A few dressed operators in place of all of T1 and T2: three As–O σ bonds and one lone pair of the molecule O[As](O)O with its As–O4 bond stretched to 2.50 Å

The molecule AsH₃O₃ (SMILES O[As](O)O, with its heavy atoms numbered from the left), with its As–O4 bond stretched from 1.74 to 2.50 Å. Bond lengths in Å: O1–As 1.80; As–O3 1.76. We keep 8 electrons in 7 localized RHF/def2-SVP orbitals, and freeze the other 52. Filled in the mean field: 1 = σ(As–O3), 2 = σ(O1–As), 3 = s(As), 4 = σ(As–O4). Empty: 5 = σ*(As–O4), 6 = σ*(O1–As), 7 = σ*(As–O3).

H = Σ h_pq E_pq + ½ Σ (pq|rs)(E_pq E_rs − δ_qr E_ps), where E_pq = a_p†a_q + b_p†b_q, and a and b annihilate up and down electrons. Our bounds are for this finite model, defined by these rounded integrals, with h_pq = h_qp, (pq|rs) = (qp|rs) = (rs|pq) and all others zero. Repulsion integrals under 15 were replaced by their mean field. All energies are in millihartree.
h11 = −3362, h22 = −3313, h33 = −2899, h44 = −2474, h55 = −2439, h66 = −2408, h77 = −2427, h12 = −52, h13 = −152, h14 = −29, h15 = −38, h17 = −34, h23 = −153, h24 = −19, h25 = −40, h26 = 37, h27 = −30, h34 = −93, h35 = −170, h36 = 99, h37 = −105, h45 = −194, h46 = −45, h47 = 41, h56 = 16, h57 = −14, h67 = 26
(11|11) = 780, (11|22) = 282, (11|33) = 310, (11|44) = 231, (11|55) = 340, (11|66) = 313, (11|77) = 470, (22|22) = 776, (22|33) = 309, (22|44) = 225, (22|55) = 344, (22|66) = 451, (22|77) = 309, (33|33) = 507, (33|44) = 259, (33|55) = 328, (33|66) = 369, (33|77) = 366, (44|44) = 587, (44|55) = 382, (44|66) = 256, (44|77) = 251, (55|55) = 383, (55|66) = 322, (55|77) = 320, (66|66) = 387, (66|77) = 326, (77|77) = 397
(15|15) = 28, (17|17) = 101, (25|25) = 31, (26|26) = 95, (34|34) = 15, (35|35) = 40, (36|36) = 60, (37|37) = 58, (45|45) = 110, (46|46) = 17, (56|56) = 32, (57|57) = 31, (67|67) = 20
(11|13) = 23, (11|15) = −64, (11|17) = −139, (11|25) = 20, (11|26) = −30, (11|27) = 15, (11|35) = 24, (11|37) = 70, (11|45) = 54, (11|46) = 18, (11|57) = 91, (22|15) = 19, (22|17) = 32, (22|23) = 25, (22|25) = −71, (22|26) = 136, (22|35) = 26, (22|36) = −69, (22|45) = 53, (22|47) = −16, (22|56) = −89, (22|67) = −17, (33|15) = 16, (33|17) = 49, (33|25) = 19, (33|26) = −49, (33|35) = −19, (33|45) = 64, (33|46) = 28, (33|47) = −26, (44|15) = 16, (44|17) = 15, (44|25) = 17, (44|26) = −18, (44|34) = 22, (44|35) = 45, (44|36) = 20, (44|37) = −18, (44|45) = −126, (44|46) = −47, (44|47) = 42, (44|56) = 43, (44|57) = −36, (55|34) = 17, (55|35) = 37, (66|17) = 27, (66|25) = −17, (66|26) = 21, (66|36) = −16, (66|45) = 43, (66|46) = 18, (66|56) = −23, (77|15) = −19, (77|17) = −28, (77|26) = −27, (77|37) = 23, (77|45) = 45, (77|46) = 16, (77|47) = −16, (77|57) = 27
(13|37) = 20, (15|17) = 46, (17|57) = −29, (23|36) = −21, (25|26) = −48, (26|56) = −27, (34|35) = 22, (45|46) = 35, (45|47) = −30, (45|56) = −22, (45|57) = 20

Can we bound the energy E of the lowest singlet to within 1 with a few well-chosen sums of cubic operators? The variational 2-RDM (two-electron reduced density matrix) lower bound, or bootstrap, is a semidefinite program. Its unknowns are the one- and two-body moments (expectation values), and it minimizes ⟨H⟩ under conditions that the true state meets. The moments that it finds, the minimizer, need not be those of any state. They can be taken real, and averaged over spin rotations. We start with the sum rules ⟨N⟩ = 8, ⟨E_pq N⟩ = 8⟨E_pq⟩ and ⟨S²⟩ = 0, and with ⟨O†O⟩ ≥ 0 for every O that removes two electrons (the P condition), adds two (Q) or moves one (G). The three-index conditions T1 and T2 are large, so we impose them only on a few chosen operators, such as eigenvectors of their matrices at the current minimizer. Each can give a separate inequality, or a row of a small matrix, which covers their combinations too. At each step we try further conditions, shortlist them by their results, and from that list keep the cheapest that meets the target, or else the cheapest that gains at least half as much as the best.

For orbital 1, say, α1 = a1†a1, β1 = b1†b1, α1′ = 1 − α1, n1 = E11, m1 = 2 − n1, and d1 projects on double occupation. A configuration lists the number of electrons in each orbital. The upper bound comes from a truncated configuration-interaction (CI) trial state, here multireference CISD (up to two electrons moved from 2222000, 2220200 or 2220110), at −15062.18. Its main configurations, with their weights rounded down, are 2222000 93.7%, 2220200 2.4%, 2220110 0.63%, 2220101 0.52%, 2221100 0.49%, 0222002 0.33%. We build several such states with the help of full CI, which is affordable here, and pick one with a small error. Full CI also guides the search, by showing how much is left to gain. Numbers are computed in floating point unless they are called proved. Proved bounds are rounded outwards. Unproved energies and gains can be off by 1 in their last digit, as we round them so that they add up. Working uses the printed numbers, an expectation value given without working uses the unrounded moments, and a 0 may be a small number rounded.

Step 1. P, Q and G give −15067.31, which leaves a gap of 5.13. We show a few of the moments, rounded, in units of 10⁻⁴. We mostly pick ones that differ a lot from the trial state's, or that a test below depends on.
moment | meaning | trial state | minimizer
m1n6 | holes in σ(As–O3) times electrons in σ*(O1–As) | 2 | 213
n5n6 | electrons in σ*(As–O4) times electrons in σ*(O1–As) | 97 | 340
n5n7 | electrons in σ*(As–O4) times electrons in σ*(As–O3) | 81 | 358
n6n7 | electrons in σ*(O1–As) times electrons in σ*(As–O3) | 5 | 292
E62² | a pair from σ(O1–As) to σ*(O1–As) | −1141 | −1298
E71² | a pair from σ(As–O3) to σ*(As–O3) | −1166 | −1321
E74n6 | an electron from σ(As–O4) to σ*(As–O3), times electrons in σ*(O1–As) | 5 | −132
Against the trial state, the minimizer changes the terms of H that move no electrons by +11.4. Among the others, it saves most on moving a pair from σ(As–O3) to σ*(As–O3) (−1.6), then a pair from σ(O1–As) to σ*(O1–As) (−1.5), then a pair from s(As) to σ*(O1–As) (−1.3).
With K = n5 + n6 + n7 electrons excited, ⟨K(K − 1)⟩/⟨K⟩ would be 1 for double excitations alone. It is 0.98 in the trial state and 2.14 in the minimizer, whose excitations come in larger bunches.

Erdahl's T1 condition is ⟨O†O + OO†⟩ ≥ 0 for any sum O of products of three annihilators. The three-body terms cancel. T2 is like T1, but for products of a creator followed by two annihilators.
We count one eigenvector for each spin multiplet, and mark the quartets with a star. T1's lowest eigenvalues are −63, −56, −51, −46, −45, −43, −42, −37, −36*, −36, −35, −32, −31. T2's lowest eigenvalues are −165, −160, −114, −105, −103, −98, −91, −87, −82, −78, −72, −71, −70. The lowest eigenvector of T2 begins 0.38 a4†b4a4 + 0.31 a5†a5b4 + 0.28 b5†b5b4 − 0.27 b4†b5b4 + 0.21 a5†b5a5 − 0.21 a4†b5a4. These terms carry 48% of its weight, and on their own give ⟨O†O + OO†⟩ = 3674, so the small terms are what makes it negative.

To find the numbered tests, we scan thousands of simple three-index inequalities at the minimizer, and pick a few that it breaks, favouring short ones with a large estimated gain.

(1) This tests the amplitude for moving an electron from σ(As–O4) to σ*(As–O3) with the T2 operators u = b6†a4a5, v = b6†a5a7 and w = b5†a4a6, writing (u,v) for ⟨u†v + vu†⟩.
(u,u) = ⟨α4α5β6′ + α4′α5′β6⟩ = ⟨α5 − α4′α5 + α4′β6 − α5β6⟩ = 406 − 380 + 101 − 102 = 25
(v,v) = ⟨α5β6′α7 + α5′β6α7′⟩ = ⟨β6 − α5β6 + α5α7 − β6α7⟩ = 157 − 102 + 73 − 74 = 54
(w,w) = ⟨α4β5′α6 + α4′β5α6′⟩ = ⟨α6 + α4′β5 − α4′α6 − β5α6⟩ = 157 + 353 − 107 − 102 = 301
(u,v) = ⟨−a7†a4α5 + a7†a4β6⟩ = −11 + (−32) = −43
(u,w) = ⟨−a6†b6†b5a5⟩ = −67
(v,w) = 0
For O = 5u + 3v + w, (O,O) = 25(25) + 9(54) + 301 + 30(−43) + 10(−67) + 6(0) = −548, which is impossible. The trial state gives 1262. Mixing in 548/1810 ≈ 30% of the trial state would repair it, so alone it can close at most that much of the gap.

T2′ extends T2 by letting each of its two squares add its own single annihilators, on any of the same orbitals, to O. Three sets in braces give the orbitals for each of O's three factors. Eigenvectors halfway to the trial state are taken at the mean of its moments and the minimizer's. Hastings's perturbative operators are [T, a_p] for empty p and [T†, a_p] for filled p, where T = ½ Σ (pi|qj) E_pi E_qj/(ε_i + ε_j − ε_p − ε_q), over filled i, j and empty p, q, has the double excitations of first-order perturbation theory, and ε is the diagonal of the Fock matrix.
A condition's cost is its number of Lagrange multipliers: one for an equation or inequality, and r(r + 1)/2 for each spin block with r rows, which makes 3724 for P, Q and G. Its gain is the rise in the bound when we add it and solve again.
To search for good orbitals for a type of condition, we estimate the gains of many choices, solve with up to three of the most promising, and list the best. Other candidates may just take the orbitals of a numbered test. In all we solve with 14 conditions, and list 12.
condition | cost | gain
lowest T1 eigenvector | 1 | 0.32
lowest T2 eigenvector | 1 | 0.65
(1) alone | 1 | 0.03
11 lowest T1 eigenvectors as separate inequalities | 11 | 0.78
11 lowest T2 eigenvectors as separate inequalities | 11 | 1.20
11 lowest T1 eigenvectors halfway to the trial state as one matrix | 48 | 1.23
11 lowest T1 eigenvectors as one matrix | 56 | 0.98
11 lowest T2 eigenvectors halfway to the trial state as one matrix | 56 | 1.83
11 lowest T2 eigenvectors as one matrix | 66 | 1.33
T1 on {1}{4,5,7}{3,4,5,7} | 141 | 0.22
T2′ on the commutators [H, a_p] | 231 | 0.18
T2′ on the perturbative operators | 231 | 0.33
We keep the 11 lowest T2 eigenvectors as separate inequalities, and the gap falls to 3.93.

Step 2.
moment | meaning | trial state | minimizer
m3m4 | holes in s(As) times holes in σ(As–O4) | 19 | 131
m4n5 | holes in σ(As–O4) times electrons in σ*(As–O4) | 1320 | 1451
n5n7 | electrons in σ*(As–O4) times electrons in σ*(As–O3) | 81 | 225
E75 | an electron from σ*(As–O4) to σ*(As–O3) | −184 | −232
E63² | a pair from s(As) to σ*(O1–As) | −976 | −1164
⟨K(K − 1)⟩/⟨K⟩ is 1.45, against 0.98 in the trial state.

T1's lowest eigenvalues are −36, −34, −30, −29, −28, −27*, −25, −23, −23*, −22, −21, −20, −17. T2's lowest eigenvalues are −64, −58, −53, −52, −50, −47, −45, −44, −42, −41, −39, −38, −38. The lowest eigenvector of T2 begins 0.29 b4†b5b4 + 0.27 b7†b5b4 − 0.27 a4†b4a4 − 0.26 a5†a5b4 + 0.20 a4†b5a4. These terms carry 34% of its weight, and on their own give ⟨O†O + OO†⟩ = 3060.

(2) This tests the amplitude for moving an electron from σ*(As–O4) to σ*(As–O3) with the T1 operators u = a1a4a5 and v = a1a4a7.
(u,u) = ⟨α1α4α5 + α1′α4′α5′⟩ = ⟨α5 + α1′α4′ − α1′α5 − α4′α5⟩ = 407 + 4 − 27 − 375 = 9
(v,v) = ⟨α1α4α7 + α1′α4′α7′⟩ = ⟨α7 + α1′α4′ − α1′α7 − α4′α7⟩ = 135 + 4 − 57 − 61 = 21
(u,v) = ⟨a7†a5 − a7†a5α1′ − a7†a5α4′⟩ = −116 − 19 − (−108) = −27
For O = 3u + 2v, (O,O) = 9(9) + 4(21) + 12(−27) = −159, which is impossible. The trial state gives 246. So alone it can close at most 159/405 ≈ 39% of the gap.

We solve with 12 conditions, and list 10.
condition | cost | gain
(2) alone | 1 | 0.05
11 lowest T1 eigenvectors as separate inequalities | 11 | 0.44
11 lowest T2 eigenvectors as separate inequalities | 11 | 0.56
22 lowest T1 eigenvectors as separate inequalities | 22 | 0.48
11 lowest T1 eigenvectors as one matrix | 48 | 0.58
11 lowest T1 eigenvectors halfway to the trial state as one matrix | 48 | 0.68
11 lowest T2 eigenvectors halfway to the trial state as one matrix | 56 | 1.03
11 lowest T2 eigenvectors as one matrix | 66 | 0.72
11 lowest T2 eigenvectors in one matrix with those kept | 253 | 0.98
T2 on {5,7}†{4,7}{5,6,7} | 308 | 0.14
We keep the 11 lowest T2 eigenvectors as separate inequalities, and the gap falls to 3.37.

Step 3.
moment | meaning | trial state | minimizer
d6 | σ*(O1–As) doubly occupied | 68 | 91
n5n7 | electrons in σ*(As–O4) times electrons in σ*(As–O3) | 81 | 188
n6n7 | electrons in σ*(O1–As) times electrons in σ*(As–O3) | 5 | 91
E71² | a pair from σ(As–O3) to σ*(As–O3) | −1166 | −1261
E63E56 | electrons from s(As) to σ*(O1–As) and from σ*(O1–As) to σ*(As–O4) | 10 | 44
⟨K(K − 1)⟩/⟨K⟩ is 1.39, against 0.98 in the trial state.

T1's lowest eigenvalues are −27, −25, −24, −21, −19*, −18, −18, −16, −15*, −15, −15, −15*, −14. T2's lowest eigenvalues are −46, −43, −41, −40, −35, −34, −33, −32, −31, −30, −28, −28*, −28. The lowest eigenvector of T2 begins 0.28 a4†a6b4 − 0.28 b7†b5b4 − 0.26 a7†a5b4 + 0.22 a4†a7b4 + 0.22 b4†b6b4. These terms carry 32% of its weight, and on their own give ⟨O†O + OO†⟩ = 479.

(3) This tests the amplitude for moving an electron from σ(As–O4) to σ*(As–O4) with the T2 operators u = b6†a5a6, v = b6†a3a6 and w = b6†a4a6.
(u,u) = ⟨α5α6β6′ + α5′α6′β6⟩ = ⟨β6 + α5α6 − α5β6 − α6β6⟩ = 138 + 26 − 71 − 91 = 2
(v,v) = ⟨α3α6β6′ + α3′α6′β6⟩ = ⟨α6 − α3′α6 + α3′β6 − α6β6⟩ = 138 − 52 + 52 − 91 = 47
(w,w) = ⟨α4α6β6′ + α4′α6′β6⟩ = ⟨α6 − α4′α6 + α4′β6 − α6β6⟩ = 138 − 65 + 58 − 91 = 40
(u,v) = ⟨a5†a3α6 − a5†a3β6⟩ = −9 − 4 = −13
(u,w) = ⟨a5†a4α6 − a5†a4β6⟩ = 3 − (−13) = 16
(v,w) = ⟨a4†a3α6 − a4†a3β6⟩ = 14 − 13 = 1
For O = 4u + v − w, (O,O) = 16(2) + 47 + 40 + 8(−13) − 8(16) − 2(1) = −115, which is impossible. The trial state gives 83. So alone it can close at most 115/198 ≈ 58% of the gap.

We solve with 13 conditions, and list 11.
condition | cost | gain
lowest T1 eigenvector | 1 | 0.12
lowest T2 eigenvector | 1 | 0.12
(3) alone | 1 | 0.02
11 lowest T1 eigenvectors as separate inequalities | 11 | 0.25
11 lowest T2 eigenvectors as separate inequalities | 11 | 0.28
11 lowest T1 eigenvectors as one matrix | 48 | 0.38
11 lowest T2 eigenvectors as one matrix | 66 | 0.47
22 lowest T1 eigenvectors as one matrix | 168 | 0.49
T2′ on the commutators [H, a_p] | 231 | 0.00
T1 on {2,3}{3,6}{3,5,6,7} | 238 | 0.08
11 lowest T2 eigenvectors in one matrix with those kept | 561 | 0.87
We keep the 11 lowest T2 eigenvectors as one matrix, and the gap falls to 2.90.

Step 4.
moment | meaning | trial state | minimizer
m1n6 | holes in σ(As–O3) times electrons in σ*(O1–As) | 2 | 61
n5n6 | electrons in σ*(As–O4) times electrons in σ*(O1–As) | 97 | 177
n6n7 | electrons in σ*(O1–As) times electrons in σ*(As–O3) | 5 | 70
E62² | a pair from σ(O1–As) to σ*(O1–As) | −1141 | −1238
E71² | a pair from σ(As–O3) to σ*(As–O3) | −1166 | −1263
Against the trial state, the minimizer changes the terms of H that move no electrons by +7.54. Among the others, it saves most on moving a pair from σ(As–O3) to σ*(As–O3) (−0.98), then a pair from σ(O1–As) to σ*(O1–As) (−0.93), then a pair from s(As) to σ*(O1–As) (−0.79).
⟨K(K − 1)⟩/⟨K⟩ is 1.29, against 0.98 in the trial state.

T1's lowest eigenvalues are −19, −19, −16, −15, −14, −12, −11, −11*, −9.6, −9.4*, −9.4, −8.8, −6.8. T2's lowest eigenvalues are −34, −30, −29, −29, −25, −25, −24, −24, −23, −22, −21, −20, −20*. The lowest eigenvector of T2 begins 0.34 b4†b5b4 + 0.34 a4†b5a4 − 0.19 a4†b4a4 − 0.18 a5†b4a4 − 0.17 b6†b5b4. These terms carry 33% of its weight, and on their own give ⟨O†O + OO†⟩ = 4697.

We solve with 10 conditions, and list 9.
condition | cost | gain
11 lowest T1 eigenvectors as separate inequalities | 11 | 0.14
11 lowest T2 eigenvectors as separate inequalities | 11 | 0.27
22 lowest T1 eigenvectors as separate inequalities | 22 | 0.16
11 lowest T1 eigenvectors as one matrix | 48 | 0.21
11 lowest T1 eigenvectors halfway to the trial state as one matrix | 48 | 0.27
11 lowest T2 eigenvectors halfway to the trial state as one matrix | 56 | 0.44
11 lowest T2 eigenvectors as one matrix | 66 | 0.43
T1 on {1,4}{6,7}{4,5,6,7} | 289 | 0.02
11 lowest T2 eigenvectors in one matrix with those kept | 990 | 0.80
We keep the 11 lowest T2 eigenvectors halfway to the trial state as one matrix, and the gap falls to 2.46.

Step 5.
moment | meaning | trial state | minimizer
m1m2 | holes in σ(As–O3) times holes in σ(O1–As) | 0 | 81
m2n5 | holes in σ(O1–As) times electrons in σ*(As–O4) | 55 | 113
m2n6 | holes in σ(O1–As) times electrons in σ*(O1–As) | 175 | 216
m2n7 | holes in σ(O1–As) times electrons in σ*(As–O3) | 1 | 83
E71² | a pair from σ(As–O3) to σ*(As–O3) | −1166 | −1259
⟨K(K − 1)⟩/⟨K⟩ is 1.26, against 0.98 in the trial state.

T1's lowest eigenvalues are −21, −16, −14, −13, −13*, −11, −11, −10, −8.8, −8.2, −7.1*, −7.1, −6.9. T2's lowest eigenvalues are −34, −30, −28, −27, −26, −25, −23, −22, −20, −20, −19*, −19, −18. The lowest eigenvector of T2 begins 0.28 a2†b5a2 + 0.28 a6†b6a6 + 0.26 b2†b5b2 − 0.25 b2†b6b2 − 0.22 a2†b6a2. These terms carry 34% of its weight, and on their own give ⟨O†O + OO†⟩ = 5079.

(4) This tests the amplitude for moving an electron from σ*(As–O4) to σ*(As–O3) with the T1 operators u = a2a5a6 and v = a2a6a7.
(u,u) = ⟨α2α5α6 + α2′α5′α6′⟩ = ⟨α2′ − α2′α5 − α2′α6 + α5α6⟩ = 66 − 29 − 55 + 14 = −4, which is already impossible
(v,v) = ⟨α2α6α7 + α2′α6′α7′⟩ = ⟨α2′ − α2′α6 − α2′α7 + α6α7⟩ = 66 − 55 − 21 + 19 = 9
(u,v) = ⟨a7†a5α2′ − a7†a5α6⟩ = −7 − 1 = −8
For O = 2u + v, (O,O) = 4(−4) + 9 + 4(−8) = −39, which is impossible. The trial state gives 15.6.

We solve with 12 conditions, and list 10.
condition | cost | gain
lowest T2 eigenvector | 1 | 0.17
(4) with any coefficients | 3 | 0.02
11 lowest T1 eigenvectors as separate inequalities | 11 | 0.17
11 lowest T2 eigenvectors as separate inequalities | 11 | 0.26
22 lowest T1 eigenvectors as separate inequalities | 22 | 0.19
11 lowest T1 eigenvectors as one matrix | 48 | 0.23
11 lowest T1 eigenvectors halfway to the trial state as one matrix | 48 | 0.25
11 lowest T2 eigenvectors as one matrix | 56 | 0.33
T2 on {1,4,6}†{2,5}{2,6} | 276 | 0.04
11 lowest T2 eigenvectors in one matrix with those kept | 1434 | 0.75
We keep the 11 lowest T2 eigenvectors in one matrix with those kept, and the gap falls to 1.71.

Step 6.
moment | meaning | trial state | minimizer
m4 | holes in σ(As–O4) | 843 | 888
n6 | electrons in σ*(O1–As) | 235 | 264
n7 | electrons in σ*(As–O3) | 208 | 242
E62² | a pair from σ(O1–As) to σ*(O1–As) | −1141 | −1218
E71² | a pair from σ(As–O3) to σ*(As–O3) | −1166 | −1237

T1's lowest eigenvalues are −10, −6.7, −5.6, −5.1, −4.7, −4.4, −3.9, −3.7, −3.6, −3.2*, −2.8, −2.5, −2.4*. T2's lowest eigenvalues are −12, −11, −10, −10, −9.8, −9.6, −9.5, −9.0, −8.7, −8.4, −8.3*, −8.3, −8.0. The lowest eigenvector of T2 begins 0.23 b5†b5b4 − 0.21 b4†b5b4 + 0.20 a4†b4a3 + 0.20 a5†a5b4 − 0.18 b1†b5b4. These terms carry 21% of its weight, and on their own give ⟨O†O + OO†⟩ = 449.

condition | cost | gain
lowest T1 eigenvector | 1 | 0.06
lowest T2 eigenvector | 1 | 0.07
11 lowest T1 eigenvectors as separate inequalities | 11 | 0.09
11 lowest T2 eigenvectors as separate inequalities | 11 | 0.15
21 lowest T1 eigenvectors as separate inequalities | 21 | 0.10
11 lowest T1 eigenvectors as one matrix | 56 | 0.12
11 lowest T2 eigenvectors as one matrix | 56 | 0.19
11 lowest T2 eigenvectors in one matrix with those kept | 2022 | 0.34
We keep the 11 lowest T2 eigenvectors as one matrix, and the gap falls to 1.52.

We stop here, at our limit of six steps.

These six additions cost 1634, and fall short of the target. Leaving out each addition in turn would lose 0.00, 0.00, 0.00, 0.00, 0.84 and 0.19. For comparison, P, Q and G would leave 2.21 with all of T1 at a cost of 6958, or 0.51 with all of T2′ at a cost of 74781.

For the conditions that we kept, the Lagrange multipliers write H as a constant plus terms with nonnegative expectation values (a sum-of-squares certificate, too long to print). Rounding them and the trial state, checking in exact arithmetic and rounding the result outwards proves −15063.71 ≤ E ≤ −15062.18.
Evaluating the certificate in the trial state shows where the remaining gap is, rounded so as to add up: 0.11 in P, 0.28 in Q, 0.31 in G, 0.64 in step 5's addition and 0.18 in step 6's addition. The other conditions have under 0.01 each. Full CI gives −15062.64, so 0.46 of the gap is the trial state's own error.